Three spin-½ fermions on a ring with a barrier

Three spin-½ fermions (ħ = m = 1) move in the continuum on a ring of circumference 4, with −2 ≤ x ≤ 2, in the potential v(x) = 2χ[−0.25, 0.25], where χ is 1 on its interval and 0 elsewhere. They have the Rydberg-dressed repulsion w(r) = 2/[1 + (r/2)⁶] along the chord r = (4/π)|sin(πΔx/4)|. E is the lowest doublet without flux. What does a flux Φ of half a quantum do?

Bounds, including those on w and one-particle levels, are rounded outwards (lower ones down, upper ones up). Tabulated gaps come from the printed numbers.

The lowest one-particle levels are:
Φ | orbital | free wavenumber | energy to first order in v | certified at least
0 | 1 | 0 | 0 + 0.250 | 0.159
0 | 2, 3 | ±(1/2)π | 1.234 + 0.250 ± 0.225 | 1.256, 1.695
0 | 4, 5 | ±π | 4.935 + 0.250 ± 0.159 | 5.020, 5.380
½ | 1, 2 | ±(1/4)π | 0.308 + 0.250 ± 0.244 | 0.314, 0.690
½ | 3, 4 | ±(3/4)π | 2.776 + 0.250 ± 0.196 | 2.826, 3.247
Dropping w gives E ≥ 2 × 0.159 + 1.256 = 1.574, and w ≥ w(4/π) ≥ 1.875 for each of three pairs raises that to 7.199.

A preliminary trial state gives E ≤ 7.43. Bazley's inequality w ≥ P[P(w + c)⁻¹P]⁻¹P − c holds for any projection P and shift c > 0. If P keeps the orbital products with energy under the cutoff 7.43 + 3c, all others stay at or above 7.43, and a finite matrix gives the bound. Projected singly, the pairs in the orbitals (1,1,2), even or odd under exchange, would trade means for harmonic means:
pair | number | ⟨w⟩ | 1/⟨1/(w + 0.3)⟩ − 0.3
(1,1) even | 1 | 1.964 | 1.964
(1,2) odd | 1.5 | 1.960 − 0.030 ≈ 1.930 | 1.929
(1,2) even | 0.5 | 1.960 + 0.030 ≈ 1.990 | 1.990
First order is about 1.574 + 1.964 + 1.5 × 1.930 + 0.5 × 1.990 ≈ 7.428. The cutoff 8.33 keeps 22 doublets and gives 7.428. The best trial state's main configurations in the first eight orbitals have these uncertified weights.
orbitals | energy | in that matrix's lowest state | in the best trial state
(1,1,2) | 2 × 0.159 + 1.256 = 1.574 | 0.9995 | 0.9995
(1,2,3) | 0.159 + 1.256 + 1.695 = 3.110 | 0.0003 | 0.0003
all others | – | 0.0002 | 0.0002

Rayleigh–Ritz gives upper bounds, and gaps are relative to w's effect, 5.85.
c | cutoff | states | lower | upper | gap | time
0.3 | 8.33 | 22 | 7.42863 | 7.42893 | 0.0051% | 50 ms
3 | 16.43 | 58 | 7.42879 | 7.42891 | 0.0021% | 60 ms
7 | 28.43 | 152 | 7.428841 | 7.428880 | 0.00067% | 0.11 s
15 | 52.43 | 386 | 7.428841 | 7.428880 | 0.00067% | 0.25 s
30 | 97.43 | 978 | 7.428841 | 7.428880 | 0.00067% | 1.2 s
So 7.428841 ≤ E ≤ 7.428880. Even without w, the enclosures of the orbital energies would leave a gap of 3.7×10⁻⁵. The trial state has ⟨Σw⟩ ≈ 5.85 and largest natural occupations 2.000, 1.000, under 0.001, under 0.001.

The same method encloses the other states.
state | bound without w | main orbitals and weight | lower | upper | minus E
lowest quartet at Φ = 0 | 3.110 | (1,2,3), over 99% | 8.945167 | 8.945246 | [1.516287, 1.516405]
lowest doublet at Φ = ½ | 1.318 | (1,1,2), over 99% | 7.175440 | 7.175487 | [−0.253440, −0.253354]
lowest quartet at Φ = ½ | 3.830 | (1,2,3), over 99% | 9.663845 | 9.663907 | [2.234965, 2.235066]
The flux lowers the ground state by between 0.253354 and 0.253440. The ground state is a doublet at both fluxes.

Other repulsions give:
w | ground state at Φ = 0 | at Φ = ½ | shift
0.2/[1 + (r/2)⁶] | doublet [2.16077, 2.16082] | doublet [1.90505, 1.90511] | [−0.25577, −0.25566]
0.5/[1 + (r/2)⁶] | doublet [3.03891, 3.03896] | doublet [2.78357, 2.78363] | [−0.25539, −0.25528]
1/[1 + (r/2)⁶] | doublet [4.50237, 4.50242] | doublet [4.24767, 4.24772] | [−0.25475, −0.25465]
3/[1 + (r/2)⁶] | doublet [10.35473, 10.35478] | doublet [10.10266, 10.10271] | [−0.25212, −0.25202]